C–H stretches of 1,1-dibromoethylene with 3 quanta

In 1,1-dibromoethylene (SMILES C=C(Br)Br), take 2 C–H bonds that share their C atom, and no other motion. With Δrᵢ a bond's extension and Morse parameters a = 1.91 Å⁻¹, let xᵢ = aᵢΔrᵢ ∈ ℝ, pᵢ = −i∂/∂xᵢ and yᵢ = 1 − exp(−xᵢ). Masses, angles and B3LYP/def2-SVP force constants, rounded, give in cm⁻¹

H = 66.1(p₁² + p₂²) − 4.94p₁p₂ + 39200(y₁² + y₂²).

With eigenvalues E₀ ≤ E₁ ≤ … counted by multiplicity, enclose the cluster E₆ to E₉, in which the bonds share 3 quanta. All claims are about this model, not about experiment.

Bounds, including derived ones and the highest Ritz value, are rounded outwards (lower ones down, upper ones up), and the fraction paid for each cross term is rounded up. Percentages come from the printed numbers.

Uncoupled, the Morse levels are 3219.391(v + ½) − 66.1(v + ½)². In products of those states the cluster's diagonal energies are 12051.3 for |30⟩, |03⟩; 12315.7 for |21⟩, |12⟩. Moving one quantum gives elements such as ⟨30|H|21⟩ = −91.3 and ⟨21|H|12⟩ = −105.6; for harmonic bonds 1 and 2 with a single quantum it would be −2.47·24.35 = −60.1, where 24.35 is √(39200/66.1). The eigenvalues of this block are the usual local-mode estimate, and are not bounds.

To count levels, pay for each cross term out of its two squares (2|ab| ≤ a² + b²). That leaves 0.962 of the pᵢ² terms and 1 of the yᵢ² terms, so H is at least a sum of Morse oscillators with levels 3157.630(v + ½) − 63.5882(v + ½)². It gives E₆ ≥ 11835.6, which is 169 too low. But it has just 10 states with at most 3 quanta, and the lowest of the others, |04⟩, proves E₁₀ ≥ 14484.5.

That is 2043 above the highest Ritz value in those 10 products, 12441.96, so Temple's inequality, with that Ritz vector's variance, gives E₉ ≥ 12433.47. For the other levels it would divide by spacings inside the cluster. Lehmann's method needs only the outer gap: if (H − λ)(H − 14484.5) is negative on a j-dimensional space, then E_(10−j) > λ. The table gives the distance between Lehmann's and Ritz's bounds before rounding (but with their floating-point margins), for three levels and for the widest in the cluster, which is also given relative to the cluster's spread of 434.

quanta in the basis | functions | E₀ | E₆ | E₉ | widest | widest/spread | time
≤ 3 | 10 | 0.0018 | 5.6 | 8.5 | 9.0 | 2.1% | 20 ms
≤ 5 | 21 | 1.6×10⁻⁵ | 1.1 | 0.47 | 1.2 | 0.28% | 20 ms
≤ 7 | 36 | 4.9×10⁻⁷ | 0.021 | 0.011 | 0.021 | 0.0048% | 30 ms
≤ 9 | 55 | 1.7×10⁻⁷ | 0.00054 | 0.00037 | 0.00061 | 0.00014% | 40 ms

The best enclosures are 3185.79448 ≤ E₀ ≤ 3185.79449 and the following. The last column is the Ritz state's weight on products with all quanta in one bond, uncertified.

level | enclosure | block's eigenvalue | which is | weight
E₆ | [12004.6151, 12004.6158] | 12006.60 | too high | 0.82
E₇ | [12029.6795, 12029.6803] | 12031.84 | too high | 0.95
E₈ | [12252.0799, 12252.0806] | 12254.65 | too high | 0.18
E₉ | [12438.8011, 12438.8016] | 12440.97 | too high | 0.05

The same calculation encloses the lower clusters. The lowest 2 levels of a cluster span [112.96, 112.97] with 1 quantum, [65.563, 65.564] with 2 and [25.063, 25.066] with 3. So for these C–H bonds the span provably shrinks from 1 to 3 quanta.

Gaps and ratios use the printed bounds unless stated. Intermediate decimals and uncertified values are each rounded from full precision.